An organic radical with 7 nuclei, in a field

An electron spin 1/2 has H = 10 Sᶻ + Σ A S·I (model values, MHz) with 1 × ²H (I = 1, A = 15), 1 × ¹H (I = 1/2, A = 10), 4 × ¹³C (I = 1/2, A = 2) and 1 × ²H (I = 1, A = −3). Bound the lowest energy E at M = Sᶻ + Σ Iᶻ = −2, 0 and 3.

Bounds are rounded outwards (lower ones down, upper ones up), and the pieces' minima and the coefficients in Hψ/ψ are rounded down. Gains and percentages come from the printed bounds.

A star of bonds has no sign problem, so by Perron–Frobenius each group's total spin K is maximal in the lowest state, K = (1, 1/2, 2, 1). Give each a piece A S·K + βSᶻ − μm, with m = Sᶻ + Kᶻ. These sum to H − μM if Σβ = 10 + 3μ, and then E ≥ μM + the sum of their minima. Their lower Breit–Rabi levels are −A/4 − μm − ½√(A²(K+½)² + 2Aβm + β²), or AK/2 ± β/2 − μm in the stretched states m = ±(K+½). With μ = 0, β = (4, 6, 0, 0) gives E ≥ −15.815 − 8.331 − 3.000 − 1.500 = −28.646 at every M.

Barta's bound is E ≥ min Hψ/ψ for any ψ > 0, with the off-diagonal elements made negative. View a group as 2K qubits with n up, and take ψ = Π zⁿ. To the diagonal energy, flip-flops add −Σ|A|z(2K − n)/2 with the electron up, and −Σ|A|n/(2z) with it down.

M = −2. The basis state Sᶻ = −1/2, Kᶻ = (1, 1/2, −2, −1) gives E ≤ −(10 + 15×1 + 10×1/2 − 2×2 + 3×1)/2 = −14.5. With μ = −1 the minima are:
  A = 15, β = 3, at m = −1/2: −3.75 − 0.5 − ½√(22.5² − 45 + 3²) ≥ −15.093
  A = 10, β = 2.3, at m = 0: −2.5 − ½√(10² + 2.3²) ≥ −7.631
  A = 2, β = 3.9, at m = −3/2: −0.5 − 1.5 − ½√(5² − 23.4 + 3.9²) ≥ −4.050
  A = −3, β = −2.2, at m = −3/2 (stretched): −1.5 + 1.1 − 1.5 ≥ −1.900
So E ≥ −15.093 − 7.631 − 4.050 − 1.900 + 2 = −26.674. With z = (1.2, 1.1, 0.12, 1), Hψ/ψ is at least:
  electron up, Σn = 2: −32.48 + 16.5n₁ + 10.5n₂ + 1.12n₃, least at (0, 0, 0, 2): −32.48
  electron down, Σn = 3: 5.5 − 13.75n₁ − 9.546n₂ − 9.334n₃, least at (2, 1, 0, 0): −31.546
So E ≥ −32.48 by Barta. Diagonalizing 23 states certifies [−20.0645, −20.0644], with ⟨Kᶻ⟩ ≈ (0.67, 0.35, −1.83, −0.91).

M = 0. The basis state Sᶻ = −1/2, Kᶻ = (1, 1/2, 0, −1) gives E ≤ −(10 + 15×1 + 10×1/2 + 3×1)/2 = −16.5. With μ = −0.5 the minima are:
  A = 15, β = 2.3, at m = 1/2: −3.75 + 0.25 − ½√(22.5² + 34.5 + 2.3²) ≥ −15.184
  A = 10, β = 4.6, at m = 0: −2.5 − ½√(10² + 4.6²) ≥ −8.004
  A = 2, β = 2.9, at m = 1/2: −0.5 + 0.25 − ½√(5² + 5.8 + 2.9²) ≥ −3.381
  A = −3, β = −1.3, at m = −1/2: 0.75 − 0.25 − ½√(4.5² − 3.9 + 1.3²) ≥ −1.624
So E ≥ −15.184 − 8.004 − 3.381 − 1.624 = −28.193. With z = (1.25, 1.25, 1.25, 1), Hψ/ψ is at least:
  electron up, Σn = 4: −38.5 + 16.875n₁ + 11.25n₂ + 2.25n₃, least at (0, 0, 2, 2): −34
  electron down, Σn = 5: 5.5 − 13.5n₁ − 9n₂ − 1.8n₃, least at (2, 1, 2, 0): −34.1
So E ≥ −34.1 by Barta. Diagonalizing 34 states certifies [−21.570, −21.569], with ⟨Kᶻ⟩ ≈ (0.77, 0.41, 0.07, −0.92).

M = 3. The basis state Sᶻ = −1/2, Kᶻ = (1, 1/2, 2, 0) gives E ≤ −(10 + 15×1 + 10×1/2 + 2×2)/2 = −17. With μ = 1 the minima are:
  A = 15, β = 4, at m = 1/2: −3.75 − 0.5 − ½√(22.5² + 60 + 4²) ≥ −16.315
  A = 10, β = 6, at m = 0: −2.5 − ½√(10² + 6²) ≥ −8.331
  A = 2, β = −1, at m = 3/2: −0.5 − 1.5 − ½√(5² − 6 + 1²) ≥ −4.237
  A = −3, β = 4, at m = −1/2: 0.75 + 0.5 − ½√(4.5² + 12 + 4²) ≥ −2.224
So E ≥ −16.315 − 8.331 − 4.237 − 2.224 + 3 = −28.107. With z = (1.8, 3.3, 20, 15), Hψ/ψ is at least:
  electron up, Σn = 7: −174 + 21n₁ + 21.5n₂ + 21n₃ + 21n₄, least at (2, 0, 4, 1): −27
  electron down, Σn = 8: 5.5 − 11.667n₁ − 6.516n₂ − 1.05n₃ + 1.4n₄, least at (2, 1, 4, 1): −27.15
So E ≥ −27.15 by Barta. Diagonalizing 13 states certifies [−21.7093, −21.7092], with ⟨Kᶻ⟩ ≈ (0.87, 0.47, 1.98, 0.04).

Each bound's distance from the upper end of E's enclosure, relative to that end's gain below the basis state. The last two bounds optimize a log ψ that is quadratic in the n's:
M | gain | pieces | Barta | quadratic, lower | quadratic, upper
−2 | 5.5644 | 119% | 223% | −20.22 (2.8%) | −20.0606 (0.068%)
0 | 5.069 | 131% | 247% | −22.06 (9.7%) | −21.548 (0.41%)
3 | 4.7092 | 136% | 116% | −21.7093 (<0.01%) | −21.7092 (<0.01%)